Temple's bound for H₅⁴⁺ as a piece of the simple cubic lattice

Nuclei 1–5, each of charge 1, are fixed at (0,0,1), (0,1,1), (1,1,0), (1,1,1) and (2,1,1), in units of 2.5. An electron in ℝ³, at distances r₁, …, r₅ from them, has H = −½Δ − 1/r₁ − … − 1/r₅ in atomic units. We enclose its ground energy E from a trial function's mean ⟨H⟩ and variance σ².

Bounds are rounded outwards (lower ones down, upper ones up), and gaps come from the printed numbers. Each basis's ⟨H⟩ and Eckart's numerator are rounded up, and ρ and Eckart's denominator down.

The point group is C₁, and no two sites are equivalent. The distances, which the sums use unrounded, are
site | to 1 | to 2 | to 3 | to 4 | to 5 | others' charge/distance, summed | ⟨H⟩ in its 1s orbital
1 | 0 | 2.5 | 4.33 | 3.54 | 5.59 | 1.09 | −1.58
2 | 2.5 | 0 | 3.54 | 2.5 | 5 | 1.28 | −1.76
3 | 4.33 | 3.54 | 0 | 2.5 | 3.54 | 1.20 | −1.68
4 | 3.54 | 2.5 | 2.5 | 0 | 2.5 | 1.48 | −1.95
5 | 5.59 | 5 | 3.54 | 2.5 | 0 | 1.06 | −1.55

If ρ is at most the next level, then ⟨(H−E)(H−ρ)⟩ ≥ 0, so E ≥ ⟨H⟩ − σ²/(ρ − ⟨H⟩) once ⟨H⟩ < ρ. Birman–Schwinger with N Sturmian shells on each of the 5 sites and a bounded tail certifies these floors under the first three levels:
N | lowest | second | third | time
2 | −2.80 | −2.76 | −2.73 | 30 ms
4 | −2.12 | −1.90 | −1.77 | 70 ms
6 | −2.07 | −1.79 | −1.63 | 0.3 s
8 | −2.06 | −1.77 | −1.60 | 2.2 s
9 | −2.054 | −1.759 | −1.595 | 7.6 s
So take ρ = −1.76.

As a first trial function u, add up
2e^(−r₁²);
5e^(−r₂²);
3e^(−r₃²);
3e^(−0.12r₄²) + 10e^(−r₄²);
−e^(−0.12r₅²) + 2e^(−r₅²).
With T = −½Δ and V = T − H, normalized u has ⟨T⟩ = 0.584, ⟨V⟩ = 2.532, ‖Tu‖² = 1.150, 2⟨Tu,Vu⟩ = 4.239 and ⟨V²⟩ = 7.464. So ⟨H⟩ is in [−1.948, −1.947] and σ² = ‖Hu‖² − ⟨H⟩² ≈ 1.150 − 4.239 + 7.464 − 3.795, from unrounded integrals, is at most 0.581, which gives E ≥ −1.948 − 0.581/0.187 ≥ −5.06.

Now give each site Gaussians with exponents 0.025×2.5ʲ, j = 0–31 for s, 1–10 for p, 1–6 for d and 2–4 for f; the interval integrals take 17 s. Temple uses the Ritz vector, and Lehmann's bound is Temple's maximized over the basis, which grows in j or in angular momentum, whichever gives the smaller σ². The split is the percentage of σ² within 0.12 of a site, from 0.12 to 1.2, and beyond 1.2 (uncertified).
basis | size | ⟨H⟩ | σ² ≤ | split | Temple | Lehmann | its gap/(−E)
s, j≤3 | 20 | −1.978 | 0.362 | 37/52/11 | −3.64 | −3.51 | 75%
s, j≤6 | 35 | −2.025 | 0.244 | 77/16/7 | −2.95 | −2.81 | 38%
s, j≤10 | 55 | −2.026 | 0.0736 | 58/19/23 | −2.31 | −2.28 | 12%
s, j≤15 | 80 | −2.026 | 0.0356 | 13/40/47 | −2.16 | −2.15 | 6.1%
sp, j≤15 | 230 | −2.0475 | 0.00696 | 60/16/24 | −2.072 | −2.071 | 1.1%
sp, j≤20 | 255 | −2.0475 | 0.00327 | 15/34/51 | −2.059 | −2.058 | 0.51%
spd, j≤20 | 405 | −2.04844 | 0.000571 | 75/10/15 | −2.0505 | −2.0504 | 0.096%
spd, j≤25 | 430 | −2.048445 | 0.000191 | 24/30/46 | −2.04911 | −2.04905 | 0.030%
spdf, j≤25 | 535 | −2.048469 | 6.91×10⁻⁵ | 67/18/15 | −2.04871 | −2.04868 | 0.010%
spdf, j≤31 | 565 | −2.0484699 | 2.84×10⁻⁵ | 20/43/37 | −2.048569 | −2.048540 | 0.0034%
In the last row Temple's bound is 2.84×10⁻⁵/0.288 ≈ 9.9×10⁻⁵ under ⟨H⟩, and beats the Sturmian floor −2.054.

Raising the top exponent from 6.1 to 238 divides σ² by 3.3 and lifts Temple's bound by 0.64, while the unrounded ⟨H⟩ moves by 0.002. A missing cusp costs variance in proportion to (charge × ψ)² at the site. The best ψ has |ψ| = 0.096 at {1}, |ψ| = 0.25 at {2}, |ψ| = 0.19 at {3}, |ψ| = 0.49 at {4} and |ψ| = 0.10 at {5}, which, counting every site, predicts shares of 3%, 17%, 10%, 67% and 3%; within 0.12 of the sites, the row s, j≤6 has 2%, 16%, 10%, 69% and 3%.

Leaving out some of the 565 functions moves the two unrounded bounds as follows:
left out | ⟨H⟩ rises by | Lehmann falls by
j>10 | 6.3×10⁻⁶ | 0.13
exponents up to 0.0625 | 2.6×10⁻⁷ | 2.9×10⁻⁶
p | 0.0013 | 0.018
d | 0.00061 | 0.0060
f | 2.4×10⁻⁵ | 0.00037
those on {1} | 0.0015 | 0.0016
those on {2} | 0.0081 | 0.0063
those on {3} | 0.0059 | 0.011
those on {4} | 0.037 | 0.090
those on {5} | 0.0016 | 0.0029

The second level's floor from N = 2, −2.76, is under E itself and can't serve as ρ. With ρ = −1.9 from N = 4, Temple's last gap would be 0.00019 in place of 9.9×10⁻⁵. Lehmann's method with two levels under ρ = −1.6 gives E ≥ −2.048515. Its floor for the second level, with the second Ritz value, puts that level in [−1.74840, −1.74827], which is [0.30006, 0.30025] above E. By Eckart's inequality, at most (⟨H⟩ − E)/(ρ − E) ≤ 4.6×10⁻⁵/0.288 ≤ 0.00016 of the last Ritz vector's squared norm lies outside the true state. Altogether −2.048515 ≤ E ≤ −2.0484699.